A three-state model of the electron repulsion of ZnF₂, bounded by hand

ZnF₂ is linear, in the order F–Zn–F along z. It has F–Zn = 1.73 Å. Take the Coulomb Hamiltonian Ĥ of 10 electrons (38 more are frozen) in 9 orbitals: 3πu⁴ 7σg² 2πg⁴ of Hartree–Fock (RHF) in cc-pVDZ, and the span of their 4 most occupied MP2 natural virtuals. A is the electron repulsion, Σ1/r_ij over pairs of the 10 active electrons (in Eh).

Keep only the RHF determinant Φ and the normalized parts 3πu 2πg → 4πu 3πg of ĤΦ and 3πu → 4πu of AΦ. In that order, rounding defines a finite model. With rows separated by semicolons, the energy above Φ's, in 0.01 Eh, is
H = [0, 36, 0; 36, 368, −5; 0, −5, 150],
and A = 18.776 + 0.1B, with
B = [0, 4, 16; 4, 3, 9; 16, 9, −1].
Enclose ⟨B⟩ in the lowest eigenvector ψ of H, whose eigenvalue is E₀. Bounds are rounded outwards.

The bounds on s² and 2sΔ, and the second proof's energy U, are rounded up before they are used. Widths and the percentage come from the printed numbers.

Without its first row and column, H has Gershgorin discs that start at 368 − 5 = 363 and 150 − 5 = 145. By interlacing, its second eigenvalue is at least β = 145. The discs of B give −26 ≤ B ≤ 24. A trial vector with mean energy U and variance σ² is within an angle of ψ whose sine s obeys s² ≤ σ²/(σ² + (β − U)²). If B has mean b and variance Δ² in it, splitting ψ along and across it gives b − 2sΔ − s²(b + 26) ≤ ⟨B⟩ ≤ b + 2sΔ + s²(24 − b).

Φ itself has U = b = 0, σ² = 36² = 1296 and Δ² = 4² + 16² = 272. So s² ≤ 1296/(1296 + 145²) ≈ 0.0581, 2sΔ ≤ 7.96, and ⟨B⟩ lies in [−10, 10].

First-order perturbation theory gives (1, −36/368, 0/150), and 20 times that rounds to v = (20, −2, 0). Then v·v = 404, Hv = (−72, −16, 10) and Bv = (−8, 74, 302), so U = −1408/404 ≈ −3.48515, σ² = 5540/404 − U² ≈ 1.5666, b = −308/404 ≈ −0.762 and Δ² = 96744/404 − b² ≈ 238.9. So s² ≤ 1.5666/(1.5666 + 148.485²) ≈ 7.11×10⁻⁵, 2sΔ ≤ 0.261, and ⟨B⟩ lies in [−1.03, −0.49].

Correcting each entry but the first by its residual over H_ii − U gives (20, −2 + 23/371.5, −10/153.5), and 25 times that rounds to v = (500, −48, −2). Then v·v = 252308, Hv = (−1728, 346, −60) and Bv = (−224, 1838, 7570), so U = −880488/252308 ≈ −3.489735, σ² = 3109300/252308 − U² ≈ 0.14518, b = −215364/252308 ≈ −0.854 and Δ² = 60733320/252308 − b² ≈ 240.0. So s² ≤ 0.14518/(0.14518 + 148.49²) ≈ 6.59×10⁻⁶, 2sΔ ≤ 0.0796, and ⟨B⟩ lies in [−0.94, −0.77].

A second proof needs no gap. If H + λB − L is positive, its mean in ψ gives λ⟨B⟩ ≥ L − E₀ ≥ L − U, with U = −3.48973 from the last v. Each L is just under the lowest eigenvalue of H + λB, found numerically, at the best of 12 round λ of each sign. For λ = 0.02 and L = −3.5075 that matrix is [3.5075, 36.08, 0.32; 36.08, 371.5675, −4.82; 0.32, −4.82, 153.4875]. Eliminating from the last row up, exactly but shown rounded, leaves [3.506833, 36.090049; 36.090049, 371.416137], and finally 3.506833 − 36.090049²/371.416137 ≈ 7×10⁻⁶. All pivots are positive, so ⟨B⟩ ≥ (−3.5075 + 3.48973)/0.02 = −0.8885.

For λ = −0.02 and L = −3.4741 that matrix is [3.4741, 35.92, −0.32; 35.92, 371.4141, −5.18; −0.32, −5.18, 153.4941]. Eliminating from the last row up, exactly but shown rounded, leaves [3.473433, 35.909201; 35.909201, 371.239289], and finally 3.473433 − 35.909201²/371.239289 ≈ 1×10⁻⁵. All pivots are positive, so ⟨B⟩ ≤ (−3.4741 + 3.48973)/(−0.02) = −0.7815.

The second proof's interval is 1.6 times narrower than the first proof's best. Together they put ⟨B⟩ in [−0.8885, −0.7815], and this model's ⟨A⟩ in [18.68715, 18.69785] Eh. Diagonalization (uncertified) gives E₀ = −3.49018, a second eigenvalue of 149.9 against β = 145, and ⟨B⟩ = −0.835, of whose size the width is 13%. With all ¹Ag states of these orbitals, ⟨A⟩ would be 18.56; the bounds cover neither the truncation nor the rounding.